The Neumann gap of a polyomino of 17 squares

· · · · · A ·
· · · B C D ·
· E F G H I J
K L M N · O P
Q · · · · · ·

With ∂ψ/∂n = 0 on the boundary of these 17 unit squares, the continuum −∇² has λ₁ = 0. Bound λ₂. Where does the comparison with a graph lose?

Bounds are rounded outwards (lower ones down, upper ones up). Widths come from the printed bounds.

Let m be the mean of ψ on a square. Over adjacent pairs, Σ(m − m′)² ≤ ∫|∇ψ|², and the variance within the squares is at most ∫|∇ψ|²/π². Adding the variances between and within them gives 1/λ₂ ≤ 1/a + 1/π², where a is the gap of the squares' graph Laplacian.

Dropping CH, DI, EL, FM and OP leaves a tree. Join every pair of squares by its path. By Cauchy–Schwarz, 17/a is at most the largest total length of the paths through one link.

link | smaller side | sizes | each side's summed distances to it | total length
GN | KLMNQ | 5, 12 | 10, 26 | 5×12 + 12×10 + 5×26 = 310
GH | HIJOP | 5, 12 | 8, 28 | 5×12 + 12×8 + 5×28 = 296
MN | KLMQ | 4, 13 | 6, 38 | 4×13 + 13×6 + 4×38 = 282
HI | IJOP | 4, 13 | 4, 40 | 4×13 + 13×4 + 4×40 = 264
BG | ABCD | 4, 13 | 6, 31 | 4×13 + 13×6 + 4×31 = 254
LM | KLQ | 3, 14 | 3, 51 | 3×14 + 14×3 + 3×51 = 237
BC | ACD | 3, 14 | 3, 44 | 3×14 + 14×3 + 3×44 = 216
KL | KQ | 2, 15 | 1, 65 | 2×15 + 15×1 + 2×65 = 175
CD | AD | 2, 15 | 1, 58 | 2×15 + 15×1 + 2×58 = 161
IJ | JP | 2, 15 | 1, 54 | 2×15 + 15×1 + 2×54 = 153
FG | EF | 2, 15 | 1, 38 | 2×15 + 15×1 + 2×38 = 121
KQ | Q | 1, 16 | 0, 80 | 16 + 80 = 96
AD | A | 1, 16 | 0, 73 | 16 + 73 = 89
JP | P | 1, 16 | 0, 69 | 16 + 69 = 85
IO | O | 1, 16 | 0, 56 | 16 + 56 = 72
EF | E | 1, 16 | 0, 53 | 16 + 53 = 69

So a ≥ 17/310 and λ₂ ≥ 0.0545. The full Laplacian has the diagonal (1, 2, 3, 3, 2, 3, 4, 3, 4, 2, 2, 3, 3, 2, 2, 2, 1). With 0.122 taken off it, the pivots are 0.878, 1.88, 2.35, 1.31, 1.88, 2.35, 2.76, 1.70, 1.94, 1.36, 1.88, 1.66, 1.33, −0.210, 2.46, 1.32, 0.0044. Only N's is negative, so a > 0.122 and λ₂ ≥ 0.120. From above, try a bilinear ψ with these corner values:

  ·   ·   ·   ·   · −13 −13   ·
  ·   ·   ·  −3  −5 −11 −13   ·
  ·  15  13   3  −4 −10 −14 −17
 22  18  13   7   0 −12 −16 −17
 23  21  14   8   6 −16 −16 −17
 24  24   ·   ·   ·   ·   ·   ·

Summed from A to Q, ∫|∇ψ|² = (16 + 220 + 222 + 58 + 96 + 424 + 390 + 528 + 120 + 34 + 82 + 244 + 222 + 220 + 64 + 6 + 34)/6 = 1490/3, ∫ψ² = (5632 + 286 + 2136 + 5212 + 7878 + 3124 + 276 + 1776 + 6144 + 9232 + 15916 + 9922 + 4080 + 1096 + 8128 + 9804 + 19060)/36 = 54851/18 and ∫ψ = 1/4. Without its mean, ψ gives λ₂ ≤ 0.163. On triangles of diameter h, Crouzeix–Raviart elements with Liu's correction, and conforming linear ones, give these lower and upper bounds:

h | edges | lower | upper | width/upper | time
1 | 115 | 0.132 | 0.165 | 20% | 7 ms
1/2 | 434 | 0.141 | 0.155 | 9.0% | 10 ms
1/4 | 1684 | 0.1451 | 0.1500 | 3.3% | 30 ms
1/8 | 6632 | 0.1465 | 0.1485 | 1.3% | 0.2 s (also bounding λ₃ to λ₆)

Test each step on an accurate normalized trial state, of energy 0.1475 (uncertified). Its Σ(m − m′)² is 0.1234, which is 84% of that energy. Its means carry 98.9% of the norm, and their Rayleigh quotient on the graph is 0.125, against a ≈ 0.123. The largest jumps in m are 0.14 at GH, 0.13 at FG, 0.12 at HI and 0.10 at LM.